Consistent marginals for the ladder with Ising legs and Heisenberg rungs in a field

Each cell n ∈ ℤ has two spins ½, with Pauli matrices (Xₙ, Yₙ, Zₙ) and (X′ₙ, Y′ₙ, Z′ₙ), and

H = Σₙ [XₙXₙ₊₁ + X′ₙX′ₙ₊₁ + 0.5 (XₙX′ₙ + YₙY′ₙ + ZₙZ′ₙ) − 0.5 (Zₙ + Z′ₙ)].

Bound the ground-state energy per cell, e, by requiring a cluster's density matrix to look translation invariant.

Gaps and percentages come from the printed, rounded numbers, unless stated otherwise.

On the consecutive sites 1, 1′, 2, 2′, 3 (written 1…3), sharing each term equally among its copies gives

K = (1/2) (X₁X₂ + X₂X₃) + X′₁X′₂ + (1/4) (X₁X′₁ + X₂X′₂ + Y₁Y′₁ + Y₂Y′₂ + Z₁Z′₁ + Z₂Z′₂) − (1/6) (Z₁ + Z₂ + Z₃) − (1/4) (Z′₁ + Z′₂),

whose translates add up to H. The sectors of K begin at −2.77623 for even parity of the number of steps down from all spins up and −2.703 for odd. So e ≥ −2.7763 (bounds are verified and rounded outwards). Averaged over translations, the true state has the same reduced density matrix (marginal) on sites 1, 1′, 2 and on 2, 2′, 3, and minimizing ⟨K⟩ under that condition raises the bound to −2.7196. To see what matters, each row below requires one more operator to have the same mean on all its copies in the cluster. Each was picked for its gain and simplicity, from up to 13 tried at that step.

operator | copies' means in the previous optimal density matrix | e ≥ | part of the full gain so far | lost if only this row is dropped (from unrounded values)
Zₙ | 0.08, 0.05, 0.51 | −2.7340 | 75% | 22%
XₙXₙ₊₁ | −0.886, −0.935 | −2.7269 | 87% | 4%
ZₙZ′ₙZₙ₊₁ | −0.01, −0.13 | −2.7242 | 92% | 6%
YₙY′ₙ | −0.330, −0.294 | −2.7232 | 94% | 5%
ZₙX′ₙXₙ₊₁ | 0.175, 0.188 | −2.7228 | 94% | 0.4%
Z′ₙ | 0.151, 0.121 | −2.7221 | 96% | 3%
XₙZ′ₙXₙ₊₁ | −0.172, −0.186 | −2.7209 | 98% | 2%

The multipliers of these conditions add terms that cancel between translates. Rounded, they give the certificate

K′ = 0.65 X₁X₂ + 0.35 X₂X₃ + X′₁X′₂ + 0.25 X₁X′₁ + 0.25 X₂X′₂ + 0.15 Y₁Y′₁ + 0.35 Y₂Y′₂ + 0.25 Z₁Z′₁ + 0.25 Z₂Z′₂ − 0.1 Z₁ − 0.35 Z₂ − 0.05 Z₃ − 0.05 Z′₁ − 0.45 Z′₂ + 0.05 Z₁Z′₁Z₂ − 0.05 Z₂Z′₂Z₃ − 0.05 Z₁X′₁X₂ + 0.05 Z₂X′₂X₃ + 0.15 X₁Z′₁X₂ − 0.15 X₂Z′₂X₃.

The sectors of K′ begin at −2.721 for even parity and −2.7232 for odd. So e ≥ −2.7232. The last row's −2.7209 uses the multipliers before rounding, and the full −2.7196 uses all the conditions, in separate certificates.

Matrix-product states of bond dimension χ give e ≤ −2.7020 (χ = 2) and −2.7021 (χ = 4 to 32). The best product state found has −2.5833, so the correlation energy is about 0.1188. The table's three lower bounds impose no condition, equal means for the terms of H, and equal marginals. The gap from the third to −2.7021 is given relative to the correlation energy.

best cluster tried of each length | states | no condition | terms of H | marginals | gap | time
1…2′ | 16 | −2.783 | −2.783 | −2.783 | 68% | 0.4 s
1…3 | 32 | −2.7763 | −2.7262 | −2.7196 | 15% | 0.04 s
1…3′ | 64 | −2.735 | −2.719 | −2.719 | 14% | 0.05 s
1…4 | 128 | −2.746 | −2.7082 | −2.7064 | 3.6% | 0.2 s
1…4′ | 256 | −2.7224 | −2.7067 | −2.7064 | 3.6% | 0.9 s

Hence −2.7064 ≤ e ≤ −2.7021. The lower bound comes from the marginals on sites 1…4′, by a separate certificate that is not printed. On sites 1…4′, operators outside H close 7% of the gap left at −2.7067.

uncertified mean (a selection) | optimum on 5 spins | on 8 | trial state
XₙXₙ₊₁ | −0.904 | −0.913 | −0.917
X′ₙX′ₙ₊₁ | −0.906 | −0.913 | −0.917
XₙX′ₙ | −0.974 | −0.971 | −0.969
YₙY′ₙ | −0.302 | −0.265 | −0.247
ZₙZ′ₙ | −0.276 | −0.237 | −0.216
Zₙ | 0.137 | 0.144 | 0.151
Z′ₙ | 0.131 | 0.144 | 0.151
ZₙZ′ₙZₙ₊₁ | −0.010 | −0.024 | −0.035

The optimum has entropy 1.00 bits on sites 1…3 but 1.11 on 1, 1′, 2, a drop that no translation-invariant state can have. On 1…4′ the drop is 0.96 bits.

With coefficient g on O = Zₙ + Z′ₙ, equal marginals within sites 1…4 and freshly optimized trial states with χ ≤ 16 give:

g | e ≥ | e ≤ | product state | gap | ⟨O⟩ at the optimum | in the trial state
−0.25 | −2.6531 | −2.6457 | −2.5208 | 5.9% | 0.139 | 0.150
−0.5 | −2.7064 | −2.7021 | −2.5833 | 3.6% | 0.289 | 0.302
−0.75 | −2.7987 | −2.7973 | −2.6875 | 1.3% | 0.452 | 0.460
−1 | −2.93287 | −2.93259 | −2.83333 | 0.28% | 0.622 | 0.624
−1.5 | −3.3349 | −3.3316 | −3.2500 | 4.0% | 1.003 | 0.980